Building the Kantorovich potential of three electrons on 13 sites of a square lattice

A finite lattice model has three electrons, at most one per site. The sites are A (2,0), B (4,0), C (0,1), D (1,1), E (2,1), F (3,1), G (4,1), H (2,2), J (1,3), K (2,3), L (3,3), M (2,4), P (2,5):

      A   B
  C D E F G
      H
    J K L
      M
      P

The Coulomb pair energy 36/r is rounded to w = 36, 25, 18, 16, 13, 12, 11, 10, 9, 9, 8, 8, 7, 7 at squared distances r² = 1, 2, 4, 5, 8, 9, 10, 13, 16, 17, 18, 20, 25, 29. The mean occupations are ρ = A 0.2, B 0.2, C 0.3, D 0.1, E 0.3, F 0.3, G 0.3, H 0.3, J 0.1, K 0.1, L 0.3, M 0.3, P 0.2. A plan is a mixture of configurations (lists of occupied sites) with these means, and V is the least mean repulsion of any plan. No quantum state with these occupations has less.

The pair energies are
   B  C  D  E  F  G  H  J  K  L  M  P
A 18 16 25 36 25 16 18 11 12 11  9  7
B     9 11 16 25 36 13  8 10 11  8  7
C       36 18 12  9 16 16 13 10 10  8
D          36 18 12 25 18 16 13 11  9
E             36 18 36 16 18 16 12  9
F                36 25 13 16 18 11  9
G                   16 10 13 16 10  8
H                      25 36 25 18 12
J                         36 18 25 16
K                            36 36 18
L                               25 16
M                                  36

Given any potential u on the sites, call a configuration's repulsion minus its sum of u its net energy. If c is the lowest of the 286 net energies, averaging gives V ≥ c + Σ u_i ρ_i. Start from the Hartree potential Σ_{j≠i} w_ij ρ_j, rounded: u = A 49, B 43, C 36, D 58, E 60, F 58, G 47, H 58, J 49, K 64, L 47, M 44, P 37. The lowest is DFK, with c = 50 − 58 − 58 − 64 = −130, so V ≥ −130 + 147.9 = 17.9.

If every lowest configuration has at most k electrons in a set S, but ρ(S) > k, raising u on S by δ gains δ(ρ(S) − k), until a fuller configuration ties. Each step scans many sets for an S with a large gain. It lists the configurations that are lowest, then one that ties with them soonest and its present net energy.
1. S = CHJLMP has ρ = 1.5 but gets none from DFK. DFM has 1 there, at 40 − 58 − 58 − 44 = −120, so δ = 10. Now u = (49, 43, 46, 58, 60, 58, 47, 68, 59, 64, 57, 54, 47), c = −130, V ≥ 32.9.
2. S = ABCEGLM has ρ = 1.9 but gets at most 1 from DFK, DFM. AHM has 2 there, at 45 − 49 − 68 − 54 = −126, so δ = 4. Now u = (53, 47, 50, 58, 64, 58, 51, 68, 59, 64, 61, 58, 47), c = −134, V ≥ 36.5.
3. S = ABCDEFGHLP has ρ = 2.5 but gets 2 from AHM, BHM, DFM, DGM, EJL. AHP has 3 there, at 37 − 53 − 68 − 47 = −131, so δ = 3. Now u = (56, 50, 53, 61, 67, 61, 54, 71, 59, 64, 64, 58, 50), c = −140, V ≥ 38.
4. S = ABCFGJK has ρ = 1.5 but gets at most 1 from AHM, AHP, BDL, BHM, CEL, DFM, DGM, EJL, ELP. AJL has 2 there, at 40 − 56 − 59 − 64 = −139, so δ = 1. Now u = (57, 51, 54, 61, 67, 62, 55, 71, 60, 65, 64, 58, 50), c = −141, V ≥ 38.5.
5. S = ABEFGK has ρ = 1.4 but gets 1 from AHM, AHP, AJL, BDL, BHM, CEL, CFM, DFM, DGM, EJL. BDK has 2 there, at 37 − 51 − 61 − 65 = −140, so δ = 1. Now u = (58, 52, 54, 61, 68, 63, 56, 71, 60, 66, 64, 58, 50), c = −142, V ≥ 38.9.
6. S = FGHL has ρ = 1.2 but gets at most 1 from 16 configurations. CFL has 2 there, at 40 − 54 − 63 − 64 = −141, so δ = 1. Now u = (58, 52, 54, 61, 68, 64, 57, 72, 60, 66, 65, 58, 50), c = −143, V ≥ 39.1.
7. S = ABCDEFGHJ has ρ = 2.1 but gets 2 from 16 configurations. CGH has 3 there, at 41 − 54 − 57 − 72 = −142, so δ = 1. Now u = (59, 53, 55, 62, 69, 65, 58, 73, 61, 66, 65, 58, 50), c = −145, V ≥ 39.2.

No set is short now, yet the lowest configurations still can't be mixed into ρ. Maximizing over all potentials at once, a linear program, gives u = (63, 58, 55, 62, 70, 70, 62, 73, 61, 65, 64, 57, 50), c = −149 and V ≥ 39.3. Its lowest configurations do yield a plan, which attains that bound:
probability | configuration | repulsion | sum of u
0.2 | AHP | 18 + 7 + 12 = 37 | 186
0.2 | CFL | 12 + 10 + 18 = 40 | 189
0.2 | EGM | 18 + 12 + 10 = 40 | 189
0.1 | BDL | 11 + 11 + 13 = 35 | 184
0.1 | BHM | 13 + 8 + 18 = 39 | 188
0.1 | CFK | 12 + 13 + 16 = 41 | 190
0.1 | EGJ | 18 + 16 + 10 = 44 | 193
Hence V = 0.2·37 + 0.2·40 + 0.2·40 + 0.1·35 + 0.1·39 + 0.1·41 + 0.1·44 = 39.3, which is 34.53 below the mean field, Σ_{i<j} w_ij ρ_i ρ_j = 73.83. Relative to that 34.53, the gap was 62% initially, 8.1% after step 2, 2.3% after step 4, 0.58% after step 6 and 0.29% after step 7.

An error in the potential leaves the bound valid, at this price:
change | a lowest configuration | change in c | change in Σ u_i ρ_i | loss
u_C + 5 | CFK | −5 | 1.5 | 3.5
u_C − 5 | AGJ | 0 | −1.5 | 1.5
u_G + 5 | AGJ | −5 | 1.5 | 3.5
u_G − 5 | AHP | 0 | −1.5 | 1.5
u_M + 5 | BEM | −5 | 1.5 | 3.5
u_M − 5 | AGJ | 0 | −1.5 | 1.5
u_P + 5 | AHP | −5 | 1 | 4
u_P − 5 | AGJ | 0 | −1 | 1